Raising a lower bound with batches of operators: 6 electrons in 5 orbitals of maleic anhydride

Maleic anhydride (C₄H₂O₃, SMILES O=C1C=CC(=O)O1, with its heavy atoms numbered from the left). Bond lengths in Å: C5–O6 1.19; C5–O7 1.37. We keep 6 electrons in 5 delocalized RHF/6-31G orbitals, named by their main parts, and freeze the other 44. Filled in the mean field: 1 = σ(C5–O7), 2 = p(O7) + π(C5–O6), 3 = p(O7) − π(C5–O6). Empty: 4 = π*(C5–O6), 5 = σ*(C5–O7).

Let a_p and b_p remove an up and a down electron from orbital p, and E_pq = a_p†a_q + b_p†b_q. Then H = Σ h_pq E_pq + ½ Σ (pq|rs) (E_pq E_rs − δ_qr E_ps) is defined by these rounded integrals, with h_pq = h_qp and (pq|rs) = (qp|rs) = (rs|pq). Any others are set to zero. That can drop small repulsion integrals, apart from their mean field, which we add to h. With that and the rounding, this H is only a model of the active space. Energies are in millihartree.
h11 = −3812, h22 = −2895, h33 = −2499, h44 = −2169, h55 = −2509, h15 = 244, h23 = −297, h24 = −1, h34 = 211
(11|11) = 831, (11|22) = 551, (11|33) = 418, (11|44) = 438, (11|55) = 699, (22|22) = 498, (22|33) = 422, (22|44) = 402, (22|55) = 505, (33|33) = 469, (33|44) = 447, (33|55) = 425, (44|44) = 544, (44|55) = 485, (55|55) = 669
(12|12) = 50, (13|13) = 15, (14|14) = 16, (15|15) = 175, (23|23) = 167, (24|24) = 73, (25|25) = 22, (34|34) = 119, (35|35) = 13, (45|45) = 30
(11|15) = −91, (11|23) = 128, (11|24) = 16, (11|34) = −98, (22|15) = −69, (22|23) = 94, (22|24) = −22, (22|34) = −50, (33|15) = −16, (33|23) = −32, (33|24) = −45, (33|34) = 56, (44|15) = 77, (44|23) = −89, (44|24) = 38, (44|34) = 16, (55|15) = −16, (55|23) = 59, (55|24) = 33, (55|34) = −77
(12|13) = 21, (12|14) = 8, (12|25) = −9, (12|35) = −21, (12|45) = 26, (13|14) = −6, (13|25) = −14, (13|35) = −9, (13|45) = 2, (14|25) = 15, (14|35) = −3, (14|45) = 18, (15|23) = −106, (15|24) = 64, (15|34) = 14, (23|24) = −23, (23|34) = −90, (24|34) = −54, (25|35) = 4, (25|45) = 8, (35|45) = −12

E₀ is the lowest energy of this finite-basis H for 6 electrons with total spin 0. ⟨H⟩ is linear in the moments γ_pq = ⟨E_pq⟩ and Γ(pq|rs) = ⟨E_pq E_rs⟩ − δ_qr γ_ps, the spin-free one- and two-electron reduced density matrices (RDMs). As H is real, we can take the state to be real, with γ_pq = γ_qp and Γ(pq|rs) = Γ(rs|pq) = Γ(qp|sr). Minimizing ⟨H⟩ over all values of the moments that meet a chosen set of necessary conditions is a semidefinite program, and gives a lower bound (the variational 2-RDM method, or bootstrap).

Our operators are the excitations E_pq, the triplet excitations M_pq = √6 b_p†a_q, the singlet pairs S_pq = b_q a_p + b_p a_q, the triplet pairs T_pq = √6 a_q a_p, the hole pairs S† and T†, and c_p = √2 a_p and c†. The square roots only clear fractions. Averaging a state over all directions of its spin leaves γ and Γ unchanged, so we always do so, for trial states too. Then γ and Γ determine the averages of our operators' products.

The N-representability conditions that we impose are:
- Sum rules, two for the number of electrons and one for the total spin: Σ γ_pp = 6, Σ_r Γ(pq|rr) = 5γ_pq and Σ_r Γ(pr|rq) = −γ_pq.
- Box bounds: 0 ≤ γ_pp ≤ 2, 0 ≤ Γ(pp|qq) ≤ 4, and any other γ is within ±1 and Γ within ±2.
- ⟨A†A⟩ ≥ 0 for each single operator A above.
- The square O†O has ⟨O†O⟩ ≥ 0 for every real combination O of the operators in a chosen basis, so that their moment matrix ⟨A†B⟩ is positive semidefinite. It has a block for each type of operator, and the constant 1 counts as type E. Complete blocks give the P (S, T), Q (S†, T†) and G (E, M) conditions.

This H is small enough to diagonalize, so we do that first. To make a trial state, we take the main kets of the exact lowest state, and optimize and round their amplitudes. This trial state, which we don't normalize, gives an upper bound. In its kets, pq creates the singlet pair a_p†b_q† + a_q†b_p†, and pp creates a_p†b_p†.
ψ = 200|11 22 33⟩ − 27|11 22 44⟩ − 14|22 33 55⟩ − 12|11 23 44⟩ − 11|11 33 44⟩ + 6|11 24 33⟩ − 4|15 24 33⟩ − 3|11 22 34⟩ − 2|11 33 55⟩ + 2|12 33 45⟩ − 2|15 22 34⟩ + 2|22 44 55⟩ + |15 22 44⟩ − |15 23 44⟩ + |22 34 55⟩ + |23 44 55⟩ + |33 44 55⟩
Its energy is U ≈ −11560.820, and its correlation energy, counted from its first ket, is 47. The orbitals hold 1.99, 1.98, 1.96, 0.06 and 0.01 electrons. By the gap we mean U minus the lower bound, and by a gain or loss a rise or fall of the lower bound. We also solve with complete blocks beforehand, and use that bound and E₀ to judge our progress and decide when to stop.

We start from 25 operators, and add 11 by a quick search that, after each solve, takes the candidate with the highest estimated gain per operator. That gives this basis:
Complete blocks: S†, T†
Block E: E15, E24, E42, E43, E51
Block S: S15, S23, S33, S34, S44, S55
The bound is then −11576.19.

For a large molecule, one solve for each operator is too slow, so here we add batches of up to 5. A candidate is an operator or small group that would give its block a negative eigenvalue at the minimizer, and its square is that of the lowest eigenvector. In each round we shortlist up to 80 candidates, by cheap estimates that use ψ. Choices are made before rounding, and ties or very near ties are broken arbitrarily. Gains, losses and computed bounds follow from the rounded gaps, so a very small gain or loss shows as zero. Moments, matrix entries, weights and other diagnostics are each rounded from unrounded values, so they can disagree in the last digits, or show as zero when small. Numbers are computed in floating point unless they are called proved. Proved bounds are rounded outwards, and the windows between them come from the printed numbers, as do percentages. By the minimizer we mean the optimal moments, taken near their analytic centre if they aren't unique.

If a square averages to −v at the minimizer, forcing it up to zero should raise the bound by about kv²/2, where k is its stiffness. A new operator often gains more than that, since it allows other squares too. One extra solve gives the stiffness of every square: 1/k = gᵀ(∇²Φ)⁻¹g, where g is the gradient of that average with respect to the independent moments, and Φ = −μ Σ log det is the interior-point solver's barrier, summed over the blocks and scalar inequalities, at the central path's point with μ = gap/200.

Candidates can overlap, if they push the minimizer the same way. With C_ij = g_iᵀ(∇²Φ)⁻¹g_j, the overlap of two is C_ij/√(C_ii C_jj), and a batch's joint estimate is the maximum of w·v − wᵀCw/2 over weights w ≥ 0. We fill batches in several ways: by violation per operator, by estimate per operator, by whatever adds most to the joint estimate per operator, and by estimate within each of the two most promising blocks, if that gives a full batch that is new. To offset the factors √6, we divide the violations in blocks M, T and T† by 3 before comparing them. We then solve again for each batch and keep the best. The gains of single candidates and pairs are shown only for comparison, and the pairs are mostly those with the lowest and highest overlaps.

Round 1. The gap is 15.37.
The candidates in any of the batches:
add | lowest eigenvector of the enlarged matrix | eigenvalue −v | eigenvector's square in ψ | k | kv²/2 | gain
1 | 0.8 E24 + 0.6 E15 + 0.1 E42 − 0.1 + … | −0.017 | 0.018 | 6500 | 0.94 | 1.62
E11 | 0.8 E24 + 0.6 E15 + 0.1 E42 − 0.07 E11 + … | −0.017 | 0.019 | 6100 | 0.88 | 1.64
E22 | 0.8 E24 + 0.6 E15 + 0.1 E42 − 0.07 E22 + … | −0.018 | 0.019 | 6100 | 1.0 | 1.66
E33 | 0.8 E24 + 0.6 E15 + 0.1 E42 − 0.06 E33 + … | −0.016 | 0.017 | 6400 | 0.82 | 1.45
E34 | 0.7 E34 + 0.6 E15 + 0.1 E43 + 0.09 E51 + … | −0.040 | 0.0048 | 1900 | 1.5 | 2.05
S11 | 0.7 S55 − 0.7 S15 + 0.2 S44 + 0.1 S11 + … | −0.035 | 0.014 | 3000 | 1.8 | 2.25
S22 | 0.9 S44 + 0.3 S55 + 0.2 S34 + 0.1 S22 + … | −0.036 | 0.013 | 2200 | 1.4 | 2.11
S24 | 0.7 S55 + 0.7 S24 + 0.2 S44 − 0.2 S15 + … | −0.10 | 0.028 | 92 | 0.46 | 0.73
Some pairs of them:
one | other | overlap | gain from both
1 | E11 | 0.99 | 1.69
1 | S22 | 0.05 | 3.48
E11 | E22 | 0.99 | 1.79
E33 | S24 | −0.39 | 2.74
The batches:
filled by | candidates | sum of estimates | joint estimate | gain
most violated | S24; E34; S22; S11; E22 | 6.16 | 5.7 | 8.30
highest estimates | S11; E34; S22; E22; 1 | 6.64 | 4.6 | 7.04
best joint estimate | S11; E34; S22; S24; E33 | 5.98 | 5.9 | 8.37
block E only | E34; E22; 1; E11; E33 | 5.14 | 2.9 | 4.65
We keep E33, E34, S11, S22 and S24.

The dual solution is a certificate: it writes ⟨H⟩ as the bound plus nonnegative terms, such as weighted squares. A term's slack is its value in ψ, so the slacks add up to the gap and show where the bound, or ψ, falls short. In a tight certificate, an operator's square can therefore have a large weight only if the operator nearly annihilates ψ. A certificate's split into squares isn't unique, so squares that we quote in different places can come from different splits.

Round 2. The gap is 7.00.
Slack in each block or other part of the certificate, leaving out any that rounds to zero: single operators 0.6, E 1.1, S 1.1, S† 3.3, T† 0.9.
The off-diagonal moments that lower the minimizer's energy most, relative to ψ, are Γ(15|24) = −0.14 (−0.10 in ψ; coefficient 128 in ⟨H⟩, counting every term with this moment), Γ(11|34) = −0.019 (−0.044 in ψ; coefficient −196 in ⟨H⟩), Γ(15|15) = −0.166 (−0.139 in ψ; coefficient 175 in ⟨H⟩) and Γ(15|44) = −0.020 (−0.003 in ψ; coefficient 154 in ⟨H⟩).
The candidates in any of the batches:
add | eigenvector | −v | in ψ | k | kv²/2 | gain
E14, E53 | E14 − 0.05 E53 | −0.0058 | 0.0046 | 8600 | 0.14 | 0.17
E35, E41, E45 | 0.8 E35 − 0.6 E45 − 0.05 E41 | −0.020 | 0.0064 | 5100 | 1.0 | 0.87
E35, E45 | 0.8 E35 − 0.6 E45 | −0.016 | 0.0041 | 5300 | 0.68 | 0.58
E44 | 0.8 E15 + 0.5 E24 + 0.4 E34 + 0.2 E44 + … | −0.0042 | 0.0058 | 6600 | 0.06 | 0.23
M11, M55 | 0.8 M55 + 0.5 M11 | −0.010 | 0.0019 | 5700 | 0.29 | 0.44
S35, S45 | 0.7 S45 − 0.7 S35 | −0.019 | 0.0087 | 2200 | 0.40 | 0.51
Some pairs of them:
one | other | overlap | gain from both
E14, E53 | M11, M55 | −0.23 | 0.66
E35, E41, E45 | S35, S45 | 0.78 | 0.95
E35, E45 | S35, S45 | 0.85 | 0.65
E44 | M11, M55 | 0.05 | 0.58
The batches:
filled by | candidates | sum of estimates | joint estimate | gain
most violated | S35, S45; E35, E45; E44 | 1.14 | 0.69 | 0.76
highest estimates | E35, E41, E45; S35, S45 | 1.40 | 1.1 | 0.95
best joint estimate | E35, E41, E45; M11, M55 | 1.29 | 1.3 | 1.22
block E only | E35, E41, E45; E14, E53 | 1.14 | 1.1 | 0.87
We keep E35, E41, E45, M11 and M55. The new certificate has E41 in the square of E35 − 0.41 E45 − 0.05 E41, with weight 67.

Round 3. The gap is 5.78.
Terms with most slack, taking at most one from each block: the square of S12† + 0.56 S14† − 0.54 S13† − 0.3 S25† + … with weight 82 has 1.0; the square of T12† + 0.58 T13† − 0.47 T14† + 0.2 T35† + … with weight 78 has 0.7; the square of E15 + 0.29 E24 + 0.1 E51 + 0.08 E42 + … with weight 432 has 0.7.
The candidates in any of the batches:
add | eigenvector | −v | in ψ | k | kv²/2 | gain
1 | 0.9 E15 − 0.2 E33 + 0.1 E24 + 0.4 + … | −0.0049 | 0.0034 | 11000 | 0.13 | 0.21
E11 | 0.8 E15 − 0.4 E24 + 0.3 E34 + 0.2 E11 + … | −0.0049 | 0.0050 | 8800 | 0.11 | 0.25
E21 | 0.7 E35 − 0.5 E45 − 0.5 E21 − 0.05 E41 | −0.0080 | 0.0043 | 9000 | 0.29 | 0.33
E25 | 0.8 E25 − 0.5 E45 − 0.2 E35 + 0.03 E41 | −0.012 | 0.0064 | 4100 | 0.30 | 0.55
E32 | 0.6 E34 + 0.6 E15 − 0.4 E24 − 0.07 E32 + … | −0.00024 | 0.00048 | 190000 | 0.01 | 0.03
E44 | 0.9 E15 + 0.3 E24 + 0.3 E44 + 0.2 E34 + … | −0.011 | 0.0090 | 2700 | 0.16 | 0.32
E55 | 0.8 E34 − 0.5 E24 − 0.3 E55 + 0.2 E15 + … | −0.0050 | 0.0037 | 10000 | 0.13 | 0.43
M15 | 0.8 M55 + 0.5 M11 + 0.2 M15 | −0.0016 | 0.0030 | 26000 | 0.03 | 0.07
Some pairs of them:
one | other | overlap | gain from both
1 | E11 | 0.96 | 0.63
1 | E44 | 0.94 | 0.47
E21 | E32 | −0.46 | 0.63
E32 | E44 | −0.68 | 1.24
The batches:
filled by | candidates | sum of estimates | joint estimate | gain
most violated | E25; E44; E21; E55; E11 | 0.99 | 0.47 | 1.30
highest estimates | E25; E21; E44; 1; E55 | 1.01 | 0.47 | 1.05
best joint estimate | E25; E21; E32; M15; E44 | 0.79 | 0.62 | 1.56
We keep E21, E25, E32, E44 and M15.

Round 4. The gap is 4.22.
Slack by part: single operators 0.08, E 1.19, M 0.07, S 0.41, S† 1.88, T† 0.59.
Terms with most slack: the square of S12† − 0.6 S13† + 0.44 S14† − 0.25 S25† + … with weight 71 has 0.7; the square of E15 + 0.32 E24 + 0.1 E51 − 0.09 E32 + … with weight 468 has 0.5; the square of T12† + 0.62 T13† − 0.52 T14† − 0.15 T25† + … with weight 66 has 0.34.
Off the diagonal, the energy is lowered most by Γ(15|15) = −0.159 (−0.139 in ψ; coefficient 175 in ⟨H⟩), Γ(15|22) = 0.020 (−0.003 in ψ; coefficient −138 in ⟨H⟩), Γ(15|24) = −0.116 (−0.097 in ψ; coefficient 128 in ⟨H⟩) and Γ(11|15) = 0.009 (−0.002 in ψ; coefficient −182 in ⟨H⟩).
The candidates in any of the batches:
add | eigenvector | −v | in ψ | k | kv²/2 | gain
1 | 0.7 E15 + 0.4 E34 + 0.2 E33 − 0.5 + … | −0.0023 | 0.00058 | 110000 | 0.29 | 0.50
E11 | 0.7 E15 + 0.5 E34 + 0.4 E24 − 0.2 E11 + … | −0.0025 | 0.0015 | 79000 | 0.25 | 0.55
E22 | 0.9 E15 − 0.2 E32 + 0.2 E24 − 0.2 E22 + … | −0.0025 | 0.0014 | 37000 | 0.12 | 0.34
E23 | 0.9 E15 − 0.4 E23 + 0.2 E34 + 0.2 E44 + … | −0.0031 | 0.00090 | 29000 | 0.14 | 0.43
E31 | 0.7 E35 − 0.4 E25 − 0.4 E45 − 0.3 E31 + … | −0.0026 | 0.0038 | 17000 | 0.06 | 0.14
E52 | E25 − 0.2 E45 − 0.07 E21 + 0.022 E52 + … | −0.00088 | 0.0021 | 96000 | 0.04 | 0.07
M22 | 0.7 M11 + 0.7 M55 + 0.2 M22 + 0.1 M15 | −0.00085 | 0.0023 | 47000 | 0.02 | 0.03
M24 | 0.8 M55 + 0.6 M11 + 0.1 M15 − 0.08 M24 | −0.00033 | 0.0020 | 46000 | <0.01 | 0.01
M34 | 0.8 M55 + 0.6 M11 + 0.1 M15 + 0.09 M34 | −0.00091 | 0.0029 | 53000 | 0.02 | 0.04
M44 | 0.8 M44 − 0.5 M15 − 0.4 M11 − 0.09 M55 | −0.013 | 0.015 | 960 | 0.08 | 0.11
M44, M51 | 0.7 M15 − 0.7 M44 + 0.2 M11 + 0.08 M55 + … | −0.024 | 0.0057 | 1000 | 0.29 | 0.39
Some pairs of them:
one | other | overlap | gain from both
1 | E11 | 0.78 | 0.62
1 | E22 | 0.95 | 0.71
E23 | E31 | −0.50 | 0.80
E52 | M34 | 0.09 | 0.11
The batches:
filled by | candidates | sum of estimates | joint estimate | gain
most violated | M44; E23; E31; E22; E11 | 0.65 | 0.45 | 1.03
highest estimates | 1; E11; M44, M51; E23 | 0.97 | 0.65 | 1.21
best joint estimate | 1; E23; M44, M51; E52 | 0.76 | 0.78 | 1.30
block E only | 1; E11; E23; E22; E31 | 0.86 | 0.51 | 1.28
block M only | M44, M51; M34; M22; M24 | 0.33 | 0.30 | 0.49
We keep the constant, E23, E52, M44 and M51. To see why E25 and E52 go together, note that E25|11 33 55⟩ = E52|11 22 33⟩. These kets have amplitudes −2 and 200 in ψ, so they cancel in E25 + 0.01 E52. Its square averages to 0.00034 in ψ, against 0.00053 for E25 alone. The new certificate has E52 in the square of E25 + 0.09 E35 − 0.04 E45 + 0.018 E52 + …, with weight 127, and its cross terms with E52 supply 4.6 of the coefficient 22 of Γ(25|25) in ⟨H⟩.

Round 5. The gap is 2.923.
Terms with most slack: the square of S12† − 0.68 S13† + 0.4 S14† − 0.24 S25† + … with weight 67 has 0.6; the square of E25 − 0.55 E35 + 0.24 E45 + 0.21 E21 + … with weight 77 has 0.39.
The candidates in any of the batches:
add | eigenvector | −v | in ψ | k | kv²/2 | gain
E14 | 0.8 E25 + 0.5 E14 − 0.3 E35 + 0.2 E45 + … | −0.0016 | 0.0044 | 83000 | 0.11 | 0.153
E22 | 0.4 E34 − 0.4 E24 + 0.2 E22 − 0.7 + … | −0.00056 | 0.00022 | 840000 | 0.13 | 0.204
E31 | 0.6 E35 − 0.5 E25 − 0.5 E21 − 0.2 E31 + … | −0.00048 | 0.0022 | 150000 | 0.017 | 0.031
E53 | 0.9 E35 − 0.3 E45 + 0.3 E25 + 0.013 E53 + … | −0.00034 | 0.0017 | 170000 | 0.010 | 0.021
E55 | 0.9 E24 − 0.4 E34 + 0.2 E55 + 0.1 + … | −0.00094 | 0.0010 | 52000 | 0.023 | 0.073
M22 | 0.7 M11 + 0.6 M55 + 0.3 M15 + 0.2 M22 + … | −0.00071 | 0.0021 | 29000 | 0.007 | 0.011
M24, M42, M43 | 0.8 M15 + 0.6 M24 + 0.1 M44 − 0.08 M51 + … | −0.024 | 0.0062 | 1300 | 0.37 | 0.433
M34 | 0.6 M15 − 0.6 M55 − 0.5 M44 − 0.08 M34 + … | −0.00066 | 0.0026 | 32000 | 0.007 | 0.012
M34, M42, M43 | 0.7 M34 − 0.7 M15 − 0.1 M44 − 0.1 M43 + … | −0.033 | 0.0055 | 470 | 0.26 | 0.444
Some pairs of them:
one | other | overlap | gain from both
E22 | E55 | 0.55 | 0.214
E31 | E55 | 0.04 | 0.109
E55 | M34, M42, M43 | −0.18 | 0.506
M24, M42, M43 | M34 | 0.48 | 0.814
The batches:
filled by | candidates | sum of estimates | joint estimate | gain
most violated | M34, M42, M43; E14; E55 | 0.393 | 0.50 | 0.696
highest estimates | E22; M24, M42, M43; E14 | 0.61 | 0.61 | 0.764
best joint estimate | E22; M24, M42, M43; E14 | 0.61 | 0.61 | 0.764
block M only | M24, M42, M43; M22; M34 | 0.384 | 0.35 | 0.821
block E only | E22; E14; E55; E31; E53 | 0.290 | 0.24 | 0.485
We keep M22, M24, M34, M42 and M43. Note that M34|11 22 44⟩ = −M43|11 22 33⟩. These kets have amplitudes −27 and 200 in ψ, so they cancel in M34 − 0.14 M43. Its square averages to 0.022 in ψ, against 0.13 for M34 alone. The new certificate has M43 in the square of M34 − 0.37 M24 + 0.23 M11 − 0.16 M43 + …, with weight 78, and its cross terms with M43 supply 76 of the coefficient 119 of Γ(34|34) in ⟨H⟩.

Round 6. The gap is 2.102.
The candidates in any of the batches:
add | eigenvector | −v | in ψ | k | kv²/2 | gain
E11 | 0.9 E24 + 0.3 E34 − 0.1 E11 + 0.4 + … | −0.00036 | 0.00044 | 87000 | 0.006 | 0.023
E14 | 0.7 E14 + 0.6 E25 + 0.4 E45 + 0.3 E21 + … | −0.0032 | 0.0030 | 40000 | 0.20 | 0.253
E22 | 0.6 E24 − 0.2 E22 − 0.2 E44 + 0.7 + … | −0.00026 | 0.00025 | 300000 | 0.010 | 0.057
E31 | 0.7 E21 + 0.6 E45 + 0.2 E25 + 0.2 E31 + … | −0.0012 | 0.0013 | 190000 | 0.14 | 0.125
E53 | E35 + 0.2 E25 − 0.03 E45 + 0.018 E53 + … | −0.00064 | 0.0016 | 60000 | 0.012 | 0.040
E54 | 0.8 E45 + 0.6 E21 + 0.1 E35 − 0.08 E54 + … | −0.00041 | 0.0062 | 70000 | 0.006 | 0.011
E55 | 0.9 E24 + 0.3 E34 + 0.2 E55 + 0.2 + … | −0.00068 | 0.00066 | 48000 | 0.011 | 0.029
M23 | 0.7 M11 + 0.4 M15 + 0.4 M55 − 0.2 M23 + … | −0.00076 | 0.0029 | 6000 | 0.002 | 0.006
M25, M41, M45, M52 | M25 − 0.2 M45 − 0.04 M41 − 0.014 M52 | −0.0025 | 0.0015 | 8700 | 0.027 | 0.042
Some pairs of them:
one | other | overlap | gain from both
E11 | E55 | 0.94 | 0.066
E14 | E22 | −0.16 | 0.308
E14 | E53 | 0.12 | 0.345
E22 | E55 | 0.89 | 0.066
The batches:
filled by | candidates | sum of estimates | joint estimate | gain
most violated | E14; E31; E55; E53; E54 | 0.369 | 0.31 | 0.457
highest estimates | E14; E31; E53; E55; E22 | 0.373 | 0.33 | 0.531
best joint estimate | E14; E31; E22; E11; E53 | 0.368 | 0.33 | 0.531
block M only | M25, M41, M45, M52; M23 | 0.029 | 0.027 | 0.046
We keep E14, E22, E31, E53 and E55. The sum E22 + E33 + E44 counts the electrons in p(O7) + π(C5–O6), p(O7) − π(C5–O6) and π*(C5–O6) together, and that number fluctuates much less than its parts: its variance is 0.00038 in ψ, against 0.023 for E22 alone. The new certificate has E22 in the square of E44 + 0.88 E22 + 0.82 E33 − 3.4 + …, with weight 77.

With 30 operators added, the bound is −11562.391 and the gap is 1.571. We stop here, because little is left to gain in this way.

To judge what completing one block would gain, we can add up kv²/2 over the negative eigenvectors that it would have at the last minimizer:
block | lowest eigenvalue | Σ kv²/2 | gain
E | −0.0020 | 0.070 | 0.172
M | −0.0058 | 0.14 | 0.152
S | 0 | 0 | 0.000
T | 0.0019 | 0 | 0.000
Completing every block, which gives all of P, Q and G, would leave a gap of 1.327. Adding the T1 and T2 conditions as well, ⟨O†O + OO†⟩ ≥ 0 for every cubic O, would leave 0.405.

Call an orbital full if it holds over 1.5 electrons in ψ, empty if under 0.5, and otherwise half-full. This is what the bound loses when a whole class of operators is taken out of the basis, leaving aside the constant and any linear operators:
block | takes electrons from | puts them into | operators | loss
E | empty | full | 6 | 31.6
E | full | full | 6 | 1.73
E | full | empty | 6 | 27.87
E | empty | empty | 3 | 0.538
M | full | full | 2 | 0.011
M | empty | full | 3 | 0.952
M | full | empty | 3 | 0.940
M | empty | empty | 2 | 0.207
S | full, full | – | 4 | 0.933
S | empty, full | – | 3 | 0.872
S | empty, empty | – | 2 | 45.6
S† | – | full, full | 6 | 119.3
S† | – | empty, full | 6 | 6.06
S† | – | empty, empty | 3 | 3.30
T† | – | full, full | 3 | 1.017
T† | – | empty, full | 6 | 0.822
T† | – | empty, empty | 1 | 0.240

The sum-of-squares certificate for the conditions that we chose, rounded to rational numbers and verified in exact arithmetic, proves E₀ ≥ −11562.391. These are some of its main squares:
weight | operator | slack
578 | E15 + 0.25 E44 + 0.24 E24 − 0.46 + … | 0.19
94 | M34 − 0.3 M24 + 0.18 M15 − 0.18 M44 + … | 0.13
66 | T25† + 0.62 T14† + 0.48 T35† + … | 0.08
65 | M15 + 0.58 M24 − 0.31 M55 − 0.14 M11 + … | 0.13
55 | E22 + 0.99 E44 + 0.89 E33 − 3.76 + … | 0.03
48 | S22† + 0.59 S33† − 0.19 S24† + 0.13 S44† + … | 0.06
Since E15 puts an electron into the nearly full σ(C5–O7), it nearly annihilates ψ, and its square averages to only 0.016 there.

With the trial state, we have proved −11562.391 ≤ E₀ ≤ −11560.820, a window of 1.571, or 3.3% of ψ's correlation energy. Our earlier diagonalization gave E₀ ≈ −11561.220, so the lower bound is off by 1.171 and the upper by 0.400.